Is there a bond in the 7iσ state of CH⁶⁺?

An electron in ℝ³ has H = −½Δ − 6/r_A − 1/r_B in atomic units, with A and B fixed R apart. In ξ = (r_A+r_B)/R and η = (r_B−r_A)/R, the level that becomes 7i in the united atom, 7iσ, has axial angular momentum m = 0, no node in ξ and 6 nodes in η. With its energy E(R), does W = E + 6/R have a well, or dip under its limit at infinite R?

Bounds are rounded outwards (lower ones down, upper ones up), with distances after "good to" rounded up. The percentage and the limit on t come from the printed numbers, and are rounded down.

The levels 1sσ, 2pσ, … differ only in η nodes and never cross. At large R the first 6 go to A's n = 1 to 5 and B's n = 1, so 7iσ ends at −1/2 on A (in a tie B's state is lower, as it feels the larger neighbour), with n = 6 and parabolic numbers n₁ = 0, n₂ = 5. There W ≈ −1/2 + 5/R − 15/(2R²) − 115/(2R³) (uncertified), which repels at long range through the charges 1 and 5 of the fragments.

With E = −2p²/R², 2r_Ar_B(H−E) is the sum of X = −∂(ξ²−1)∂ + p²(ξ²−1) − 7Rξ on ξ > 1 and Y = −∂(1−η²)∂ + p²(1−η²) − 5Rη on |η| < 1. X's lowest eigenvalue α and Y's seventh β grow with p and cancel at the level, so 7iσ lies above a trial energy exactly when α + β > 0 there. On Laguerre and Legendre series, X and Y are diagonal plus a sum of squares. Dropping the squares beyond a cut gives exact floors under α and β, and zeroing the coefficients beyond it gives ceilings. At R = 13.8, cuts at N Laguerre and L Legendre terms give:
N | L | W ≥ | W ≤ | above −1/2?
2 | 8 | −1.474 | −0.037 | undecided
2 | 10 | −0.511 | −0.152 | undecided
2 | 12 | −0.275 | −0.204 | yes
3 | 14 | −0.235 | −0.221 | yes
3 | 16 | −0.225 | −0.223 | yes

By the virial theorem the product RE falls as R grows, with slope −⟨−½Δ⟩. So a floor under E at R keeps W ≥ −1/2 inwards as far as (RE + 6)/(−1/2). From R = 80:
E(80) ≥ −0.514, so RW ≥ 80×(−0.514) + 6 = −35.12, good to 70.3.
E(70.3) ≥ −0.516, so RW ≥ 70.3×(−0.516) + 6 = −30.2748, good to 60.6.
E(60.6) ≥ −0.519, so RW ≥ 60.6×(−0.519) + 6 = −25.4514, good to 51.
E(51) ≥ −0.524, so RW ≥ 51×(−0.524) + 6 = −20.724, good to 41.5.
E(41.5) ≥ −0.53, so RW ≥ 41.5×(−0.53) + 6 = −15.995, good to 32.
E(32) ≥ −0.541, so RW ≥ 32×(−0.541) + 6 = −11.312, good to 22.7.
E(22.7) ≥ −0.567, so RW ≥ 22.7×(−0.567) + 6 = −6.8709, good to 13.8.
E(13.8) ≥ −0.659, so RW ≥ 13.8×(−0.659) + 6 = −3.0942, good to 6.2.
E(6.2) ≥ −0.544, so RW ≥ 6.2×(−0.544) + 6 = 2.6272, which isn't negative.
These 9 steps (70 ms) prove W ≥ −1/2 for all R ≤ 80. They exclude neither a well above −1/2 nor one beyond 80. The 5/R alone would allow steps of 5/(1/2) ≈ 10; the first is 9.7, and the shortest but the last 7.6.

At R = 13.8, E ≤ −0.6587 lies at least 0.158 under −1/2, which is at least 36.3% of the repulsion 6/13.8. Multiplying both charges by t and dividing R by t multiplies E by t² and the repulsion by t³, so 7iσ would dip under its limit for t < 0.363.